H in a tube of radius 4, m = 1: a lower bound from the local energy, built term by term

An electron moves at distance r from a charge 1 fixed at the origin, and at distance ρ from the z axis. A hard wall confines it to ρ ≤ 4. E is the lowest level with angular momentum 1 about the z axis. In atomic units
  H = −∇²/2 + V, with V = −1/r.
A large variational calculation gives E ≈ 0.074807 (computed). The task is to prove a lower bound without a basis set.

The configurations are 0 ≤ ρ ≤ r with ρ ≤ 4. The lowest state is unique and has no nodes beyond those that its symmetry forces, so it is χ times a function of r and ρ, where χ = x + iy. As ∇²χ = 0, ∇²(χf) = χΔf, where Δf = ∇²f + 2∇χ·∇f/χ. Then
  |∇r|² = 1, |∇ρ|² = 1, ∇r·∇ρ = ρ/r, Δr = 4/r, Δρ = 3/ρ.

The local energy of φ = χ exp(−S) is
  W = Hφ/φ = V + ΔS/2 − |∇S|²/2.
For any state ψ of this form, integration by parts gives ⟨ψ|H − W|ψ⟩ = ∫|∇ψ − ψ∇φ/φ|²/2 ≥ 0, so E ≥ inf W (Barta's inequality). Here S must be finite inside the region. It may have cusps, but no kink across a surface, which would add a delta function to W. W is concave in the coefficients of S, so optimizing them is a convex problem with one constraint for each configuration, and only a few constraints are active. Adding a multiple of f to S changes W at the rate Δf/2 − ∇S·∇f. It can raise the best bound by at most its coefficient times the sum of these rates, weighted by the active constraints' Lagrange multipliers. Limits are for ε → 0⁺. Where W diverges, the constraint is that its leading coefficient is not negative, and the rates are those of that coefficient. The rates use the printed coefficients. Multipliers and optimized values are only computed. The multipliers add up to 1, apart from those where W diverges, and negligible ones are left out. “Proved” means that W ≥ the bound, with its denominators cleared, was verified rigorously for all configurations by Bernstein subdivision. Proved bounds are rounded down, and the gaps and their percentages come from the bounds and E as printed.

Start with S = αr + β ln(16 − ρ²), for which
  W = (2α − 1)/r − α²/2 − 4β/(16 − ρ²) + 2αβρ²/(r(16 − ρ²)) − 2(β² + β)ρ²/(16 − ρ²)².
With β = −0.9 and α = 0.5, E ≥ 0.025 is proved, which leaves a gap of 0.050 to the computed E.
At the optimum, the active constraints are:
  (1) r = 2.65, ρ = 2.65 (perpendicular to the axis): multiplier 1
  (2) r = ε, ρ = 0 (at the origin, along the axis): εW → 2α − 1, multiplier 0.15
Constraint (1) lies on r = ρ, where
  W = (2α − 1)/ρ − 4β/(16 − ρ²) − 2βρ²/(16 − ρ²)² − (α − 2βρ/(16 − ρ²))²/2.

Each new term comes from a scan of simple ones, with constants sized from the variational wave function. Every candidate in turn is added, with all the coefficients roughly optimized, and one is picked by how much of the gap it closes, with a penalty for a long Δf. The other candidates shown are sampled afterwards, favouring those that gain, but leaving out any that beat it or nearly tie. Pairs of the candidates shown are tried too, though some may be skipped. A pair is kept only if it looks clearly better than those tried that include the term picked and have no tiny coefficient. The search also tries dropping a term that it added earlier, or changing any constant in it. These tries are reported only when they are adopted.

Round 1. About 70 candidates are tried for a term γf, including these:
  f = ln(1 + r² − ρ²), Δf = 2/(1 + r² − ρ²) − 4r²/(1 + r² − ρ²)² + 4ρ²/(1 + r² − ρ²)².
  f = rρ², Δf = 8r + 8ρ²/r. It makes ε²W → −2γ² at r = 1/ε + 1, ρ = 1, so γ = 0.
  f = ρ⁴/(1 + r), Δf = 24ρ²/(1 + r) − 12ρ⁴/(r(1 + r)²) + 2ρ⁴/(1 + r)³.
  f = ρ²/(10 + r)², Δf = 8/(10 + r)² − 16ρ²/(r(10 + r)³) + 6ρ²/(10 + r)⁴.
  f = ρ³/r², Δf = 15ρ/r² − 14ρ³/r⁴.
  f = ρ⁴/(1 + r)⁴, Δf = 24ρ²/(1 + r)⁴ − 48ρ⁴/(r(1 + r)⁵) + 20ρ⁴/(1 + r)⁶.
  f = ln(10 + r² − ρ²), Δf = 2/(10 + r² − ρ²) − 4r²/(10 + r² − ρ²)² + 4ρ²/(10 + r² − ρ²)².
With all the coefficients optimized again:
  f | rates at (1), (2) | weighted sum | best γ | bound
  ln(1 + r² − ρ²) | 1, 0 | 1 | 0.024 | 0.038
  ρ⁴/(1 + r) | −1.5, 0 | −1.5 | −0.0018 | 0.029
  ρ²/(10 + r)² | −0.012, 0 | −0.012 | −3.5 | 0.050
  ρ³/r² | −0.84, 0 | −0.84 | −0.048 | 0.044
  ρ⁴/(1 + r)⁴ | −0.12, 0 | −0.12 | −0.29 | 0.053
  ln(10 + r² − ρ²) | 0.1, 0 | 0.1 | 0.34 | 0.056
Keep ln(10 + r² − ρ²), so that S = αr + β ln(16 − ρ²) + γ ln(10 + r² − ρ²).
With γ = 0.35, β = −0.98 and α = 0.5, E ≥ 0.0564 is proved, which leaves a gap of 0.018.
At the optimum, the active constraints are:
  (1) r = 2.96, ρ = 2.68 (at 65° to the axis): multiplier 1
  (2) r = ε, ρ = 0 (at the origin, along the axis): εW → 2α − 1, multiplier 0.2

Round 2. About 60 candidates are tried for a term δf, including these:
  f = ρ⁴/(1 + r)², Δf = 24ρ²/(1 + r)² − 24ρ⁴/(r(1 + r)³) + 6ρ⁴/(1 + r)⁴.
  f = ρ⁴/r, Δf = 24ρ²/r − 10ρ⁴/r³.
  f = ρ⁴/(1 + r)⁴.
  f = ln(5 + r²), Δf = 10/(5 + r²) − 4r²/(5 + r²)².
  f = ρ²/(3 + r), Δf = 8/(3 + r) − 8ρ²/(r(3 + r)²) + 2ρ²/(3 + r)³.
  f = r²ρ²/(2 + r²), Δf = 8r²/(2 + r²) + 18ρ²/(2 + r²) − 26r²ρ²/(2 + r²)² + 8r⁴ρ²/(2 + r²)³.
  f = r²/(1 + r), Δf = 10/(1 + r) − 8r/(1 + r)² + 2r²/(1 + r)³.
With all the coefficients optimized again:
  f | rates at (1), (2) | weighted sum | best δ | bound
  ρ⁴/(1 + r)² | −0.61, 0 | −0.61 | −0.0045 | 0.0584
  ρ⁴/r | −1.8, 0 | −1.8 | −0.00052 | 0.0573
  ρ⁴/(1 + r)⁴ | −0.046, 0 | −0.046 | −0.15 | 0.0608
  ln(5 + r²) | −0.19, 0 | −0.19 | −0.25 | 0.0668
  ρ²/(3 + r) | −0.29, 0 | −0.29 | −0.035 | 0.0618
  r²ρ²/(2 + r²) | −1.4, 0 | −1.4 | −0.0035 | 0.0596
  r²/(1 + r) | −0.35, 0 | −0.35 | −0.037 | 0.0640
Keep ln(5 + r²), so that S = αr + β ln(16 − ρ²) + γ ln(10 + r² − ρ²) + δ ln(5 + r²).
With δ = −0.25, γ = 0.33, β = −1 and α = 0.59, E ≥ 0.0666 is proved, which leaves a gap of 0.0082.
At the optimum, the active constraints are:
  (1) r = 2.27, ρ = 1.9 (at 57° to the axis): multiplier 0.92
  (2) r = 3.33, ρ = 3.33 (perpendicular to the axis): multiplier 0.08
  (3) r = 4, ρ = 4 − ε (at the wall, perpendicular to the axis): ε²W → −β²/2 − β/2, multiplier 0.16

Round 3. About 60 candidates are tried for a term ηf, including these:
  f = ln(1 + r), Δf = 4/(r(1 + r)) − 1/(1 + r)².
  f = ρ³/r, Δf = 15ρ/r − 8ρ³/r³.
  f = ln(2 + r² − ρ²), Δf = 2/(2 + r² − ρ²) − 4r²/(2 + r² − ρ²)² + 4ρ²/(2 + r² − ρ²)².
  f = ln(20 + r²), Δf = 10/(20 + r²) − 4r²/(20 + r²)².
  f = ln(10 + r), Δf = 4/(r(10 + r)) − 1/(10 + r)².
With all the coefficients optimized again:
  f | rates at (1), (2), (3) | weighted sum | best η | bound
  ln(1 + r) | −0.014, −0.31, 0 | −0.038 | −0.094 | 0.0693
  ρ³/r | 1.6, −8.8, 0 | 0.77 | 0.0012 | 0.0676
  ln(2 + r² − ρ²) | −0.20, 0.5, 0 | −0.14 | −0.0067 | 0.0674
  ln(20 + r²) | 0.043, −0.26, 0 | 0.019 | 0.16 | 0.0690
  ln(10 + r) | 0.0054, −0.096, 0 | −0.0027 | −0.92 | 0.0687
Keep ln(1 + r), so that S = αr + β ln(16 − ρ²) + γ ln(10 + r² − ρ²) + δ ln(5 + r²) + η ln(1 + r).
With η = −0.09, δ = −0.2, γ = 0.34, β = −0.997 and α = 0.592, E ≥ 0.0691 is proved, which leaves a gap of 0.0057.
The search went further, but those steps are left out, as each gained little or was not proved.

In all, S = 0.592r − 0.997 ln(16 − ρ²) + 0.34 ln(10 + r² − ρ²) − 0.2 ln(5 + r²) − 0.09 ln(1 + r)
gives E ≥ 0.0691. The gap is 11% of the first one. Optimized, all the terms give 0.0693, and leaving out one that was added earlier would give:
  without ln(10 + r² − ρ²): 0.037
  without ln(5 + r²): 0.0632